Ground-state positivity for a compass model on a pentagon

Each site has a spin ½ with Pauli matrices X, Y, Z, and a string is a product of these. Without a trial state, bound ⟨O⟩ from below in every ground state, for
  (a) H = Z₁Z₂ + X₁X₅ + X₂X₃ + Y₃Y₄ + Z₄Z₅
    O = −X₂X₃
  (b) H = −X₁X₂ − Y₁Y₅ − 2Z₂Z₃ − 2X₃X₄ − 2Z₄Z₅
    O = X₃X₄

Lower bounds are rounded down. Percentages come from the rounded numbers as printed.

(a) No operator A can lower a ground state's energy E₀, so ⟨A†[H, A]⟩ = ⟨A†(H − E₀)A⟩ ≥ 0. Write Re for the Hermitian part. Squares have nonnegative means in any state. A commutator with H has mean 0 in any eigenstate. Take
  A₁ = 10Z₂ + 4iY₂X₃ − Z₂Y₃Y₄
    [H, A₁] = 8Z₁X₂X₃ − 20iY₂X₃ − 8Z₂ + 8Y₂Z₃Y₄ + 2iZ₂Y₃X₄Z₅
    Re(A₁†[H, A₁]) = −160 − 32Z₁Z₂ − 240X₂X₃ − 24Y₃Y₄ − 2Z₄Z₅ − 8Z₁Y₂Z₃Y₄ − 8X₂Z₃X₄Z₅
  A₂ = 2 + 2Z₁Z₂ + Y₃Y₄ − iX₂Z₃Y₄
    A₂†A₂ = 10 + 8Z₁Z₂ + 4Y₃Y₄ + 4Z₁Z₂Y₃Y₄ + 4Z₁Y₂Z₃Y₄ + 2X₂X₃
  i[H, X₂Z₃Y₄]/2 = −Z₁Y₂Z₃Y₄ + Y₃Y₄ − X₂X₃ + X₂Z₃X₄Z₅, whose mean is 0
Let W = Re(A₁†[H, A₁]) + 4A₂†A₂ + 8(i[H, X₂Z₃Y₄]/2), and compare it with O term by term:
operator | coefficient in W | in 240·O
X₂X₃ | −240 + 4·2 + 8·(−1) = −240 | −240
Z₁Z₂ | −32 + 4·8 = 0 | 0
Y₃Y₄ | −24 + 4·4 + 8 = 0 | 0
Z₄Z₅ | −2 | 0
Z₁Y₂Z₃Y₄ | −8 + 4·4 + 8·(−1) = 0 | 0
X₂Z₃X₄Z₅ | −8 + 8 = 0 | 0
Z₁Z₂Y₃Y₄ | 4·4 = 16 | 0
1 | −160 + 4·10 = −120 | 0
So 240·O = W + 120 + 2Z₄Z₅ − 16Z₁Z₂Y₃Y₄. As ⟨W⟩ ≥ 0 and no string's mean exceeds 1 in size, ⟨O⟩ ≥ (120 − 2 − 16)/240 = 0.425.

Numerically (uncertified) the least mean is 0.616, of which the bound proves 69%.

(b) Take
  A₁ = 2Z₃ − iY₃X₄
    [H, A₁] = 4Z₂X₃X₄ + 8iY₃X₄ − 4Z₃ − 4Y₃Y₄Z₅
    Re(A₁†[H, A₁]) = −16 + 4Z₂Z₃ + 20X₃X₄ + 4Z₄Z₅
  A₂ = 9Z₃ − 4iY₃X₄ − 4Z₂ − 4Z₃Z₄Z₅
    A₂†A₂ = 129 − 72X₃X₄ − 72Z₂Z₃ − 72Z₄Z₅ + 32Z₂Z₃Z₄Z₅
Let W = 18Re(A₁†[H, A₁]) + A₂†A₂:
operator | in W | in 288·O
X₃X₄ | 18·20 − 72 = 288 | 288
Z₂Z₃ | 18·4 − 72 = 0 | 0
Z₄Z₅ | 18·4 − 72 = 0 | 0
Z₂Z₃Z₄Z₅ | 32 | 0
1 | 18·(−16) + 129 = −159 | 0
So 288·O = W + 159 − 32Z₂Z₃Z₄Z₅. Thus ⟨O⟩ ≥ (159 − 32)/288 = 127/288 ≥ 0.4409.

Numerically the least mean is 0.538, of which the bound proves 82%.